Closed-form bounds for a C₂₄H₁₈ non-Kekulé diradical with four hexagons in the Hubbard model

The molecule is C₂₄H₁₈, with the SMILES [CH](c1ccccc1)c1cccc([CH]c2cccc3ccccc23)c1. Its 24 carbons, numbered in that order, have one π orbital each, and the 27 bonds are 1–2–…–7, 8–9–…–23, 1–8, 2–7, 8–24, 12–24, 14–23 and 18–23. The Hamiltonian is H = −t Σ hᵢⱼ + U Σ nᵢ↑nᵢ↓, where hᵢⱼ = Σσ (c†ᵢσ cⱼσ + h.c.) hops along a bond. Here t = 1 and U = 3, so energies are in units of t.

We bracket E₀, the lowest energy of this finite lattice model with 24 π electrons, from the bond graph and its spectrum. Working figures are rounded, while bounds come from interval arithmetic.

Bounds are rounded outwards (lower ones down, upper ones up), and working figures to the nearest. Gaps and percentages come from the printed bounds.

The graph is bipartite, with the 13 atoms 1, 3, 5, 7, 9, 11, 13, 15, 17, 19, 21, 23 and 24 on one sublattice and 11 on the other, so by Lieb's theorem the ground state has spin 1. Its adjacency matrix A has two zero eigenvalues, and the others are ±x, where y = x² solves y¹¹ − 27y¹⁰ + 315y⁹ − … − 1061 = 0. So x = 2.3926, 2.2516, 2.0573, 1.7191, 1.5237, 1.3698, 1.1431, 1 (three times) and 0.7166. Dropping the repulsion gives E₀ ≥ −2Σx ≥ −32.348.

Langer and Mattis's bound splits H − 18 by spin, into two copies of Tσ + 0.75Σsᵢ(nᵢσ − ½), where Tσ is one spin's hopping and sᵢ = 2nᵢ,−σ − 1 = ±1 is conserved. With s the diagonal matrix of those signs, each is at least −½tr√(A² + 0.5625 − 0.75(As + sA)). Changing sign on one sublattice reverses only the last term, so by concavity it can be dropped:
E₀ ≥ 18 − tr√(A² + 0.5625) ≈ 18 − 2(2.5074 + 2.3732 + 2.1897 + 1.8756 + 1.6983 + 1.5617 + 1.3672 + 3×1.2500 + 1.0373) − 2×0.75 = −20.2208, and the certified bound is E₀ ≥ −20.221.

Counting closed walks avoids the eigenvalues. From tr A² = 54, Jensen's inequality gives E₀ ≥ 18 − 24√(9/4 + 0.5625) ≥ −22.250. The graph has 27 bonds, 36 two-bond paths, 47 three-bond paths, six three-armed stars and four 6-cycles, so tr A⁴ = 2×27 + 4×36 = 198 and tr A⁶ = 2×27 + 12×36 + 6×47 + 12×6 + 12×4 = 888. The Gauss rule with these moments of y = x² has nodes at the roots of 51y² − 295y + 243, 0.9948 and 4.7895, with weights 16.0614 and 7.9386. It can only overestimate √(y + 0.5625), whose fourth derivative is negative, so E₀ ≥ −20.409, which recovers 91% of the 2.029 that Jensen lost.

For upper bounds, let the two spins fill the negative levels of −A with opposite staggered potentials ±Δ. At Δ = 0.9, with ω = √(x² + Δ²), each eigenvalue ±x contributes −x²/ω to the hopping energy and Δ/ω to the total staggered moment.

x | eigenvalues | ω | x²/ω | Δ/ω
2.3926 | 2 | 2.556 | 2.240 | 0.352
2.2516 | 2 | 2.425 | 2.091 | 0.371
2.0573 | 2 | 2.246 | 1.884 | 0.401
1.7191 | 2 | 1.940 | 1.523 | 0.464
1.5237 | 2 | 1.770 | 1.312 | 0.508
1.3698 | 2 | 1.639 | 1.145 | 0.549
1.1431 | 2 | 1.455 | 0.898 | 0.619
1.0000 | 6 | 1.345 | 0.743 | 0.669
0.7166 | 2 | 1.150 | 0.447 | 0.783
0.0000 | 2 | 0.900 | 0.000 | 1.000

The hopping energy is −27.538, and the moment per atom is m = 0.5878. Each atom's double occupancy is (1 − mᵢ²)/4, and uneven moments only lower the total, so this spin-density wave's repulsion is at most 18(1 − m²) ≈ 11.781, and E₀ ≤ −15.756. A self-consistent unrestricted determinant reaches −15.815, with |n↑ − n↓| = 0.68 (1), 0.67 (13), 0.63 (24), 0.61 (9, 11, 17), 0.60 (15), 0.59 (3, 7, 19), 0.58 (22), 0.57 (5, 10, 16, 20, 21), 0.56 (4, 6), 0.49 (14), 0.47 (2, 8, 12, 23) and 0.46 (18) on the atoms in brackets.

A product of singlets puts the six-electron ground state on the hexagons {2, 3, 4, 5, 6, 7}, {8, 9, 10, 11, 12, 24} and {14, 15, 16, 17, 18, 23} (at most −4.4333 each) and the two-electron one on 19–20 and 21–22 (1.5 − √6.25 = −1.0000 each), and leaves one electron on each of atoms 1 and 13. The other seven bonds average to zero, so E₀ ≤ −15.299.

With the unrestricted determinant, −20.221 ≤ E₀ ≤ −15.815, a gap of 28% of that state's binding energy from separate atoms. Redoing the closed-form constructions at other U gives:

U | E₀ ≥ | ≤ spin-density wave | ≤ product of singlets | gap to the best of these
0.5 | −29.732 | −29.368 | −25.356 | 1.2%
1 | −27.378 | −26.411 | −22.926 | 3.7%
2 | −23.392 | −20.626 | −18.700 | 13%
4 | −17.687 | −12.466 | −12.662 | 40%
8 | −11.423 | −6.606 | −7.088 | 61%
16 | −6.409 | −3.356 | −3.673 | 74%